Relaxation rate of a facilitated spin chain

In equilibrium the sites of an infinite chain independently hold 0 or 1, with probabilities 1/2 and 1/2. Site i is redrawn at rate 1 if at least one of the sets {i + 1}, {i − 1, i + 2} and {i − 1, i + 3} holds only 1's, and is frozen otherwise. Bound the generator's gap Δ.

All bounds are rounded outwards (lower ones down, upper ones up). The percentage width comes from the printed bounds, as does the percentage after “at least”, which is rounded down.

Minus the generator is H = Σhᵢ, where hᵢ = g(1 − average over site i), and the rate g depends on the context, which is written with a dot for that site. A site with 111 on its right is always mobile, so that string can spread to free any site, and only constants are invariant.

On 2 free sites (in parentheses) between fixed ones, the nonzero blocks of H are
0(00,01,10,11)100 (and 5 more with this spectrum): [[1,−1,0,0], [−1,2,0,−1], [0,0,1,−1], [0,−1,−1,2]]/2, characteristic polynomial x(x − 1)(2x² − 4x + 1), eigenvalues 0, (2 − √2)/2, 1, (2 + √2)/2
0(01,11)000 (and 1 more with this spectrum): [[1,−1], [−1,1]]/2, eigenvalues 0, 1
0(01,10,11)001 (and 3 more with this spectrum): [[1,0,−1], [0,1,−1], [−1,−1,2]]/2, eigenvalues 0, 1/2, 3/2
1(00,01,10,11)100 (and 3 more with this spectrum): [[2,−1,−1,0], [−1,2,0,−1], [−1,0,2,−1], [0,−1,−1,2]]/2, eigenvalues 0, 1 (×2), 2

On 3 free sites, the slowest blocks of H are
0(000,001,010,011,100,101,110,111)100 (and 3 more with this spectrum): [[1,−1,0,0,0,0,0,0], [−1,2,0,−1,0,0,0,0], [0,0,2,−1,0,0,−1,0], [0,−1,−1,3,0,0,0,−1], [0,0,0,0,2,−1,−1,0], [0,0,0,0,−1,2,0,−1], [0,0,−1,0,−1,0,3,−1], [0,0,0,−1,0,−1,−1,3]]/2, characteristic polynomial x(x − 1)(2x − 3)(8x⁵ − 52x⁴ + 120x³ − 118x² + 46x − 5), eigenvalues 0, 0.173, 0.587, 1, 1.26, …
0(001,011,101,111)000: [[1,−1,0,0], [−1,2,0,−1], [0,0,1,−1], [0,−1,−1,2]]/2, characteristic polynomial x(x − 1)(2x² − 4x + 1), eigenvalues 0, (2 − √2)/2, 1, (2 + √2)/2
0(001,010,011,100,101,110,111)010 (and 1 more with this spectrum): [[1,0,−1,0,0,0,0], [0,2,−1,0,0,−1,0], [−1,−1,3,0,0,0,−1], [0,0,0,1,0,−1,0], [0,0,0,0,1,0,−1], [0,−1,0,−1,0,3,−1], [0,0,−1,0,−1,−1,3]]/2, characteristic polynomial x(2x² − 4x + 1)(8x⁴ − 40x³ + 64x² − 38x + 7), eigenvalues 0, (2 − √2)/2, 0.342, 0.710, 1.43, …

Upper bounds. A test function Σₓe^(ikx)uₓ gives Δ ≤ f/S, its Dirichlet form over its variance, per site. Below, [w] is 1 where the string w occurs and 0 elsewhere. For u = [000000] at k = 0, f sums probability × rate × |change|² over one direction of each move that contributes: 00000(1→0)1 1/128 × 1/2 × 1. S is the Fourier sum of the covariances at all distances. The best few distinct bounds from each length of string, with k the best multiple of π/2 or π/3 for each u:
u | mean | covariance at distance 0, 1, … | k | S | f | Δ ≤
[0] | 1/2 | 1/4 | 0 | 1/4 | 11/64 | 11/16
[00] | 1/4 | 3/16, 1/16 | 0 | 5/16 | 7/64 | 7/20
[10] | 1/4 | 3/16, −1/16 | π | 5/16 | 1/4 | 4/5
[000] | 1/8 | 7/64, 3/64, 1/64 | 0 | 15/64 | 3/64 | 1/5
[100] | 1/8 | 7/64, −1/64, −1/64 | π/2 | 9/64 | 3/32 | 2/3
[0000] | 1/16 | 15/256, 7/256, 3/256, 1/256 | 0 | 37/256 | 1/64 | 4/37
[00000] | 1/32 | 31/1024, 15/1024, 7/1024, 3/1024, … | 0 | 83/1024 | 1/128 | 8/83
[000000] | 1/64 | 63/4096, 31/4096, 15/4096, 7/4096, … | 0 | 177/4096 | 1/256 | 16/177
Optimizing u on 2, 3, 7, 9 sites (2, 4, 64, 256 parameters, 0.3 s) gives Δ ≤ 0.320, 0.171, 0.0601, 0.0523 at k = 0.

Lower bounds. Let εₘ be the least nonzero level of m consecutive terms with the worst fixed boundary. Terms more than 3 apart commute, so their products are ≥ 0, and ‖h‖ ≤ 1. Squaring the block and adding its translates, as Knabe did, then gives Δ ≥ (mεₘ − 3²)/(m − 3), which no length below makes positive. More flexibly, a semidefinite program makes Σᵢⱼhᵢhⱼ/(m − |i − j|) − γΣhᵢ/m + Y⊗1 − 1⊗Y ≥ 0 on the block, where Y acts on the excited states of m − 1 terms, within each class of strings that they connect. Over all translates Y cancels and only distant products are missing, so H² ≥ γH and Δ ≥ γ.
m | largest matrix | εₘ ≥ | that boundary | unknowns in Y | γ | seconds
4 | 16 | 0.1221 | 0…100 | 352 | fails (≈ −0.021) | 0.1
5 | 32 | 0.0952 | 0…100 | 1528 | 0.0264 | 1
6 | 64 | 0.0792 | 0…100 | 6360 | 0.0318 | 51
7 | 128 | 0.0690 | 0…100 | – | not run | 0.1
8 | 256 | 0.0621 | 0…100 | – | not run | 0.5

What mattered at m = 5. Each version of that inequality is limited by a worst block state (uncertified), whose products at distance 0, 1, … add up to about the best γ, in units of its energy. With Y = 0 it has 11, 18, 3, 31, 37% of its energy on successive terms (averaged over degenerate states), whereas Y forces equal shares.
version | % of its energy in the leading contexts | products by distance | γ
Y = 0 | 0·111: 26, 1·001: 26, 0·110: 24, 0·101: 10, the rest: 14 | 1.000, −0.568, 0.305, −1.178, 0.065 | none
no products beyond distance 3 | 0·111: 30, 0·110: 24, 0·101: 15, 0·100: 10, the rest: 21 | 1.0000, −0.9037, 0.1136, −0.2080 | 0.00187
full | 0·111: 36, 0·110: 26, 0·101: 15, 0·100: 10, the rest: 13 | 1.0000, −1.0287, 0.0727, −0.0210, 0.0034 | 0.0264

So 0.0318 ≤ Δ ≤ 0.0523, a width of 39% of the upper bound. The level ε₈ exceeds Δ by at least 18%.